A quantum dot of eleven unit cubes in two layers

Layer 1:
A B · ·
C D · ·

Layer 2:
· E F G
H I J K

Layers are stacked along z, with x to the right and y up the page. Bound the lowest eigenvalue λ of the continuum −∇² in the union of A to K, with ψ = 0 on its surface. How much does λ rise when one cube is removed?

Bounds, including those on each rise, are rounded outwards (lower ones down, upper ones up). Gaps and rises come from the printed bounds.

Enlarging the dot lowers λ, so the enclosing 4×2×2 box gives λ ≥ π²(1/16 + 1/4 + 1/4) ≥ 5.551. The ball of the same volume 11, with a radius just under 1.3797, lies lower too (Faber–Krahn), so λ ≥ π²/1.3797² ≥ 5.184. Along a wall-to-wall chord of length ℓ, the kinetic energy is at least π²/ℓ² per unit probability. Summed over the axis-parallel chords through a point, 1/ℓ² is 1/16 + 1/4 + 1/4 = 9/16 in I; 1/9 + 1/4 + 1/4 = 11/18 in E; 1/4 + 1/4 + 1/4 = 3/4 in B, C and D; 1/16 + 1/4 + 1 = 21/16 in H, J and K; 1/9 + 1/4 + 1 = 49/36 in F and G; 1/4 + 1/4 + 1 = 3/2 in A. So λ ≥ 9π²/16 ≥ 5.551.

A plane section, which costs at least its own lowest level (certified separately), can replace two of the chords. Each cube then pays for its section and for the chord normal to it.

normal | sections and their lower bounds | a cheapest cube | λ ≥
x | BDEI 4.93; ACH 9.58; FJ, GK 12.33 | I: 4.93 + π²/16 | 5.54
y | CDHIJK 4.69; ABEFG 8.51 | C: 4.69 + π²/4 | 7.15
z | EFGHIJK 3.49; ABCD 4.93 | E: 3.49 + π²/4 | 5.95

The inscribed 3×2×1 box EFGIJK gives λ ≤ 49π²/36 ≤ 13.44. A better trial state mixes the normalized ground states of four boxes, each extended by zero: u₁ on EFGIJK (3×2×1, level 13.44), u₂ on ABCD (2×2×1, level 14.81), u₃ on BDEI (1×2×2, level 14.81) and u₄ on CDHI (2×1×2, level 14.81). Where they overlap, (∫uᵢuⱼ, ∫∇uᵢ·∇uⱼ) is (0.214, 1.30) for u₁u₃; (0.0671, 0.0973) for u₁u₄; (0.360, 2.67) for u₂u₃, u₂u₄ and u₃u₄. These are rounded to the safe side, and ψ = 9u₁ + 8u₂ + 10u₃ + 9u₄ has ∫ψ² ≥ 549.6302 and ∫|∇ψ|² ≤ 6259.1326, so λ ≤ 11.39.

Hersch's method gives each shared face its own number p, and adds p∫ψ² over that face to the energy on one side and −p∫ψ² on the other, which changes nothing in total. Each cube then separates into intervals with these Robin coefficients at their ends (∞ at walls), and λ is at least the lowest cube's level. The table gives each interval's two coefficients and its ground state, with rounded constants and coordinates measured within the cube, and adds up the exact levels, each rounded down.

cube | x ends: ground state | y | z | level ≥
A | (∞, −1.3): sinh(0.978x) | (−1, ∞): (1−y) | (∞, ∞): sin(πz) | −0.96 + 9.86 = 8.90
B | (1.3, ∞): sin(2.12(1−x)) | (−0.4, ∞): sin(1.26(1−y)) | (∞, 0.1): sin(1.63z) | 4.49 + 1.59 + 2.66 = 8.74
C | (∞, −0.8): sin(0.759x) | (∞, 1): sin(2.03y) | (∞, 1): sin(2.03z) | 0.57 + 4.11 + 4.11 = 8.79
D | (0.8, ∞): sin(1.96(1−x)) | (∞, 0.4): sin(1.79y) | (∞, −0.3): sin(1.35z) | 3.83 + 3.20 + 1.82 = 8.85
E | (∞, 1.9): sin(2.27x) | (−0.5, ∞): sin(1.17(1−y)) | (−0.1, ∞): sin(1.50(1−z)) | 5.14 + 1.35 + 2.26 = 8.75
F | (−1.9, 1.9): exp(−1.9x) | (0.1, ∞): sin(1.63(1−y)) | (∞, ∞): sin(πz) | −3.61 + 2.66 + 9.86 = 8.91
G | (−1.9, ∞): sinh(1.80(1−x)) | (0, ∞): cos(πy/2) | (∞, ∞): sin(πz) | −3.24 + 2.46 + 9.86 = 9.08
H | (∞, −1.3): sinh(0.978x) | (∞, ∞): sin(πy) | (−1, ∞): (1−z) | −0.96 + 9.86 = 8.90
I | (1.3, 1.8): cos(1.55x − 0.70) | (∞, 0.5): sin(1.84y) | (0.3, ∞): sin(1.74(1−z)) | 2.41 + 3.37 + 3.03 = 8.81
J | (−1.8, 1.9): sinh(1.80(1−x) + 1.8) | (∞, −0.1): sin(1.50y) | (∞, ∞): sin(πz) | −3.24 + 2.26 + 9.86 = 8.88
K | (−1.9, ∞): sinh(1.80(1−x)) | (∞, 0): sin(πy/2) | (∞, ∞): sin(πz) | −3.24 + 2.46 + 9.86 = 9.08

Hence λ ≥ 8.74, set by B, which beats the planes' 7.15. Subdividing tightens this. Each row below uses the optimal p on its grid for the lower bound, and Rayleigh–Ritz with piecewise triquadratic functions for the upper one. Graded parts grow as 1:3:5 from both ends.

parts per side | numbers p | functions | lower | upper | gap/upper | time
1 | 15 | 31 | 8.83 | 10.27 | 14% | 10 ms
2 equal | 192 | 447 | 9.23 | 10.04 | 8.1% | 50 ms
4 equal | 1824 | 4543 | 9.56 | 9.96 | 4.0% | 0.4 s
4 graded | 1824 | 4543 | 9.65 | 9.93 | 2.8% | 0.5 s
6 graded | 6480 | 16511 | 9.77 | 9.92 | 1.5% | 3.5 s

Removing a cube can only raise λ. The same method encloses the new level, here for seven of the cubes, favouring the well-occupied ones, beside the (uncertified) probability that each held before. Rises are measured from [9.77, 9.92].

removed | probability | lower | upper | rise
B | 14% | 12.19 | 12.44 | 22% to 28%
D | 23% | 12.90 | 13.04 | 30% to 34%
E | 13% | 11.84 | 12.06 | 19% to 24%
G | <0.1% | 9.67 | 9.95 | at most 1.9%
H | 4.7% | 10.80 | 11.09 | 8.8% to 14%
I | 24% | 13.24 | 13.52 | 33% to 39%
J | 2.8% | 10.19 | 10.45 | 2.7% to 7.0%